7 repelling beads joined by 10 springs

Classical beads a to g move in a plane. Each of the springs ab, af, bc, bf, cd, ce, de, dg, ef, eg has the energy r²/2, and each of the 21 pairs of beads adds −ln r, r being their distance. Springs can cross. Enclose the lowest energy E₀.

Bounds are rounded outwards (lower ones down, upper ones up), the best c down, and energies in other dimensions up. Gaps come from the printed bounds.

For any w > 0, −ln r ≥ m(w) − wr²/2 with m = (1 + ln w)/2, and equality at w = 1/r². Giving each pair a weight w leaves Σ m(w) plus a quadratic form in the positions, with the matrix Ω = L − L(w), where L is the springs' graph Laplacian and L(w) that of the weights. So Ω ⪰ 0 proves E₀ ≥ Σ m(w).

Equal weights. The degrees are 2, 3, 3, 3, 4, 3, 2, and det(λ − L) = λ(λ⁶ − 20λ⁵ + 160λ⁴ − 650λ³ + 1395λ² − 1462λ + 553). Its lowest nonzero root, 0.8143, must cover the eigenvalue 7w of L(w), so w = 0.1163 (rounded down) and E₀ ≥ −12.10.

Paths. There are 10, 8, 3 pairs at graph distances D = 1, 2, 3. Try w = c/D². By Cauchy–Schwarz a pair's r² is at most D times the sum of r² along a shortest path, so it loads each spring there by c/D, shared equally among such paths. The eight heaviest loads, divided by c, are
ef: 1 + 4/2 + (11/6)/3 = 3.6111
bc: 1 + 3/2 + (7/6)/3 = 2.8889
eg: 1 + (3/2)/2 + (5/3)/3 = 2.3056
cd: 1 + (3/2)/2 + (5/6)/3 = 2.0278
af: 1 + 1/2 + (3/2)/3 = 2
ce: 1 + (3/2)/2 + (1/3)/3 = 1.8611
ab de: 1 + 1/2 + (1/2)/3 = 1.6667
bf: 1 + 1/2 + (1/3)/3 = 1.6111
Loads up to 1 keep Ω ⪰ 0, so c ≈ 0.2769. The unrounded c gives m ≈ −0.1420, −0.8352, −1.2406 and E₀ ≥ −11.83. Testing Ω directly allows c = 0.4103, for −7.70.

Free weights. E is convex in the Gram matrix of the beads, so its minimum in 6 dimensions is easy to find, and its unrounded distances give the best w, here rounded down.
pairs | D | r | w | m
ab | 1 | 1.265 | 0.625 | 0.2650
af | 1 | 1.377 | 0.527 | 0.1797
bc | 1 | 1.842 | 0.294 | −0.1121
bf | 1 | 1.051 | 0.906 | 0.4506
cd | 1 | 1.483 | 0.454 | 0.1052
ce | 1 | 1.168 | 0.733 | 0.3447
de | 1 | 1.119 | 0.799 | 0.3878
dg | 1 | 1.107 | 0.816 | 0.3983
ef | 1 | 2.115 | 0.223 | −0.2503
eg | 1 | 1.579 | 0.401 | 0.0431
ac | 2 | 3.029 | 0.109 | −0.6082
ae | 2 | 3.446 | 0.0841 | −0.7379
bd | 2 | 3.274 | 0.0932 | −0.6865
be | 2 | 2.518 | 0.157 | −0.4258
cf | 2 | 1.980 | 0.255 | −0.1832
cg | 2 | 2.447 | 0.166 | −0.3979
df | 2 | 3.121 | 0.102 | −0.6414
fg | 2 | 3.672 | 0.0741 | −0.8012
ad | 3 | 4.368 | 0.0524 | −0.9744
ag | 3 | 5.021 | 0.0396 | −1.1145
bg | 3 | 4.076 | 0.0601 | −0.9059
Ω has the diagonal 0.563, 0.865, 0.989, 0.683, 1.603, 0.913, 0.443, and exact elimination finds only the positive pivots 0.563, 0.615, 0.315, 0.08, 0.09, 0.002. So E₀ ≥ −5.665. Weights of 14 digits (<0.01 s) give −5.648543, and with the best of 150 descents in 2D,
−5.648543 ≤ E₀ ≤ −5.648542.

Relative to the spring energy, which the virial theorem fixes at 10.5, the gap is 61% with equal weights, 59% with paths, 20% with the best c and under 0.0001% with free weights. The relaxed optimum spans 2 dimensions (numerically), with Σx² = 20.3, 1.55 along its principal axes. In 1D the best found is −4.968.